Local-energy lower bounds in the ¹S sector of charges −1, −1, +3/2 with masses 1, 1, 0.5

Particles 1, 2 and 3 have charges −1, −1, +3/2 and masses 1, 1, 0.5, and move in continuous space. The first two are identical, with spin ½. With ħ = 1,
H = p₁²/2 + p₂²/2 + p₃² − 1.5/r₁ − 1.5/r₂ + 1/r₁₂,
where r₁ and r₂ are measured from particle 3 and p₃ = −p₁ − p₂.
The ¹S sector has L = 0, even parity and symmetry in the positions of 1 and 2. Its continuum starts at E∞ = −0.375, the 1s energy of the pair (1, 3), whose reduced mass is 1/3. Bound the bottom E₁ of its spectrum from below without knowing any higher level, with gaps relative to the binding energy B = E∞ − E₁.

Bounds and the final range are rounded outwards (lower ends down, upper ends up). Gaps come from the printed numbers.

Barta's inequality. Take φ = exp(−S), which needn't be normalizable. Writing ψ = φf gives ⟨H⟩ = ∫ |φ|² Σᵢ|∇ᵢf|²/(2mᵢ) + ⟨Hφ/φ⟩, so E₁ is at least the infimum of the local energy Hφ/φ = V + Σᵢ(ΔᵢS − |∇ᵢS|²)/(2mᵢ). The poles of the potential V cancel if S's slope in each distance is exactly that pair's reduced mass times its attraction, here (1/3) × 1.5 and −0.5 × 1. That gives S₀ = 0.5r₁ + 0.5r₂ − 0.5r₁₂ and, with θᵢ the angle at particle i,
Hφ/φ = −1 + 0.25 cos θ₁ + 0.25 cos θ₂ − 0.5 cos θ₃.
This is least on a straight line, since a stationary triangle would need all three cosines' coefficients to share a strict sign. With particle 1, 2 or 3 in the middle it is −1.5, −1.5 or 0, so E₁ ≥ −1.5. Dropping the repulsion and p₃² gives −2.25, which is worse. From above, 154 Hylleraas terms give E₁ ≤ −0.49989, which sets the scale B ≈ 0.1249.

Cubic corrections. Take S = S₀ + P/(ℓ² + r₁² + r₂²) with ℓ = 4, where the cubic P leaves those slopes unchanged wherever two particles meet. Hφ/φ is concave in P, so the best P solves a convex problem. Its terms were dropped one at a time, always the one least missed on a sample of triangles. The table admits them in the reverse order, and gives the best bound so far:
term added | E₁ ≥ | gap/B
r₁₂² | −1.5 | 8.0
(r₁ + r₂)(r₁r₂ − r₁₂²) | −1.206 | 5.7
(r₁³ + r₂³) | −1.09 | 4.7
r₁₂³ | −1.087 | 4.7
[r₁r₂(r₁ + r₂ − r₁₂) + r₁₂(r₁² + r₂²)/2] | −0.879 | 3.0
(r₁² + r₂²) | −0.834 | 2.7
With all the terms, ℓ = 0.8 gives −1.075, ℓ = 2 gives −0.933 and ℓ = 10 gives −0.963.

Certificates. Clearing denominators turns Hφ/φ − E into a polynomial of degree 11, and its Bernstein coefficients are checked to be nonnegative on boxes of size and shape that cover all triangles, however large. With P's coefficients rounded, which can cost a little,
P = 1.9r₁₂² − 0.13(r₁ + r₂)(r₁r₂ − r₁₂²) proves E₁ ≥ −1.222;
P = 1.9r₁₂² − 0.44(r₁³ + r₂³) − 0.39r₁₂³ − 0.56(r₁ + r₂)(r₁r₂ − r₁₂²) + 0.71[r₁r₂(r₁ + r₂ − r₁₂) + r₁₂(r₁² + r₂²)/2] proves E₁ ≥ −0.892;
P = 0.732(r₁² + r₂²) + 1.7r₁₂² − 0.435(r₁³ + r₂³) − 0.325r₁₂³ − 0.47(r₁ + r₂)(r₁r₂ − r₁₂²) + 0.587[r₁r₂(r₁ + r₂ − r₁₂) + r₁₂(r₁² + r₂²)/2] proves E₁ ≥ −0.835. On a few triangles, the local energy of S₀ compares as follows with that for the last P, whose three parts use the unrounded slopes:
r₁, r₂, r₁₂ | Hφ/φ for S₀ | S's three slopes | V | terms linear in S | quadratic term | Hφ/φ
1, 2, 1 | −1.50 | 0.531, 0.437, −0.236 | −1.25 | 1.78 | −1.25 | −0.72
1, 2, 2 | −0.84 | 0.536, 0.466, −0.0794 | −1.75 | 2.09 | −0.84 | −0.50
1, 5, 6 | 0 | 0.568, 0.165, 0.0675 | −1.633 | 1.747 | −0.392 | −0.278
2, 10, 10 | −0.78 | 0.545, −0.00428, 0.0674 | −0.800 | 0.776 | −0.453 | −0.477
4, 5, 1 | −1.50 | 0.430, 0.267, −0.304 | 0.33 | −0.05 | −0.76 | −0.48
6, 8, 10 | −0.65 | 0.324, 0.104, 0.0972 | −0.34 | 0.03 | −0.21 | −0.52

What holds the cubic bound down at ℓ = 4. The dual optimum (uncertified) is a distribution over the triangles where Hφ/φ is least, here with r₁ ≤ r₂. Each row merges nearby triangles and shows the heaviest:
weight | r₁, r₂, r₁₂
46% | 3.09, 3.09, 5.08
20% | infinitely large, as 1.00 : 1.00 : ≈ 0 (flat)
19% | 1.52, 1.52, ≈ 0 (flat)
11% | ≈ 0, 2.94, 2.94 (flat)
4% | infinitely large, as ≈ 0 : 1.00 : 1.00 (flat)
< 1% | all others

Higher degrees. Take S = S₀ + P/(ℓ² + r₁² + r₂²)ⁿ, with P of degree 2n + 1 and ℓ from a coarse scan:
n | coefficients | ℓ | E₁ ≥ | gap/B | seconds
1 | 6 | 4 | −0.834 | 2.7 | 0.5
2 | 23 | 4 | −0.5515 | 0.41 | 2
3 | 55 | 4 | −0.50843 | 0.068 | 9
4 | 106 | 4 | −0.50148 | 0.013 | 40
So −0.50148 ≤ E₁ ≤ −0.49989. The binding energy lies between 0.12489 and 0.12648.